Casimir bounds for Mn₁₁ as an 11-site fragment of the body-centred cubic lattice

Sites 1, 3, 4, 6, 7, 8, 10, 11 are Mn³⁺ (s = 2); sites 2, 5, 9 are Mn²⁺ (s = 5/2). H = Σ J Sᵢ·Sⱼ over 16 bonds (model values, cm⁻¹):
J = 6 on 2–5, 5–9
J = −4 on 1–3, 3–6, 3–7, 4–8, 8–10, 8–11
J = 2 on 1–2, 2–4, 3–5, 5–8, 6–9, 7–9, 9–10, 9–11
Bound E₀, the lowest of its 8.4×10⁷ energies, by splitting H into solvable pieces.

Bounds, including those in the coupled state's steps, are rounded outwards (lower ones down, upper ones up). Gaps, the slack and its shares come from the printed numbers.

If H is a sum of pieces, E₀ is at least the sum of their lowest eigenvalues. S(A) sums the spins on the sites A, so S(A)² = Σ s(s+1) + 2Σ Sᵢ·Sⱼ. Two such spins of sizes a and b, coupled to c (written a ⊗ b → c), have S(A)·S(B) = [c(c+1) − a(a+1) − b(b+1)]/2. Images are under the 8 symmetries generated by (10 11), (6 7) and (1 4)(3 8)(6 10)(7 11).

Minimizing each bond, E₀ ≥ −8×2×2×(5/2 + 1) − 6×4×2×2 − 2×6×(5/2)×(5/2 + 1) = −313. That would need S₉·S(5,6,7,10,11) = −8.75 − 4×7 = −36.75, below its minimum −28.75.

A star is a site with some of its neighbours. A linear program shares the couplings among stars:
  2 S₉·S(5,6,7,10,11) ≥ −2×(5/2)×(21/2 + 1) = −57.5
  2 S₂·S(1,4,5) ≥ −2×(5/2)×(13/2 + 1) = −37.5
  2 S₅·S(2,3,9) ≥ −2×(5/2)×(7 + 1) = −40; likewise S₅·S(2,8,9)
  −4 S₁·S₃ ≥ −4×2×2 = −16; likewise S₄·S₈
  −4 S₃·S₆ ≥ −4×2×2 = −16; likewise S₃·S₇, S₈·S₁₀ and S₈·S₁₁
Pairs in several pieces get their full J: 3×2 = 6 on 2–5, 5–9 (and pairs equivalent by symmetry). So E₀ ≥ −57.5 − 37.5 − 2×40 − 2×16 − 4×16 = −271. Bicliques such as S(3,9)·S(5,6,7) gain nothing.

Any state's mean energy bounds E₀ from above. A collinear state with 2, 9 down frustrates 3–5, 5–8 and gives −2×37.5 − 6×16 − 6×10 + 2×10 = −211. In a coupled state Sᵢ acts as gᵢS(A) (projection theorem), with g = 1 at first. Joining A to B adds the energy K times the product S(A)·S(B), where K = Σ J gᵢgⱼ over the bonds between them:
  Align S(1,4,6,7,10,11) to 12: g = 1/6.
  Align S(2,9) to 5: g = 1/2.
  Align S(3,8) to 4: g = 1/2.
  S(2,9) with S₅, 5 ⊗ 5/2 → 5/2: product (8.75 − 30 − 8.75)/2 = −15, K = 2×6×(1/2) = 6, energy −90; g scales by (30 − 15)/8.75 = 12/7 and −5/7.
  S(1,4,6,7,10,11) with S(2,5,9), 12 ⊗ 5/2 → 19/2: product (99.75 − 156 − 8.75)/2 = −32.5, K = 6×2×(1/6)×(6/7) = 12/7, energy −390/7; g scales by (156 − 32.5)/99.75 = 26/21 and −5/21.
  S(1,2,4,5,6,7,9,10,11) with S(3,8), 19/2 ⊗ 4 → 27/2: product (195.75 − 99.75 − 20)/2 = 38, K = −6×4×(13/63)×(1/2) + 2×2×(25/147)×(1/2) = −314/147, energy < −81.17.
So E₀ ≤ −90 − 390/7 − 81.17 < −226.88, with S = 27/2.

method | certified E₀ | relative gap to −228.93
16 bonds | ≥ −313.00 | 37%
+ 69 stars | ≥ −271.00 | 18%
+ 10 bicliques | ≥ −271.00 | 18%
+ mixtures of S(A)², S(B)², S(A)·S(B) on pairs, ≤ 6 connected sites, stars or bicliques (0.3 s) | ≥ −237.43 | 3.7%
SDP, ⟨O†O⟩ ≥ 0 for O linear in the spins (22 moments, <0.1 s) | ≥ −306.97 | 34%
SDP, O quadratic (448 moments, 0.4 s) | ≥ −229.36 | 0.19%
collinear | ≤ −211.00 | 7.8%
coupled | ≤ −226.88 | 0.90%
matrix-product state (80 multiplets kept, S = 27/2, 2 s) | ≤ −228.93 | 0

Uncertified ⟨Sᵢ·Sⱼ⟩, averaged over images, in the matrix-product state (coupled state in brackets): −5.01 (−4.64) on 1–2, 3.91 (3.92) on 1–3, −7.66 (−7.50) on 2–5, 3.70 (3.23) on 3–5, 3.95 (3.92) on 3–6, −7.17 (−7.50) on 5–9, −5.02 (−4.64) on 6–9. The last split's slack, −228.93 + 271 = 42.07, divides among its pieces by how far their means in that state (from unrounded correlations) exceed their minima:
piece | mean | minimum | share with images
2 S₅·S(2,3,9) | −22.25 | −40 | 84%
2 S₉·S(5,6,7,10,11) | −54.5 | −57.5 | 7%
2 S₂·S(1,4,5) | −35.3 | −37.5 | 5%
−4 S₃·S₆ | −15.82 | −16 | 2%
−4 S₁·S₃ | −15.66 | −16 | 2%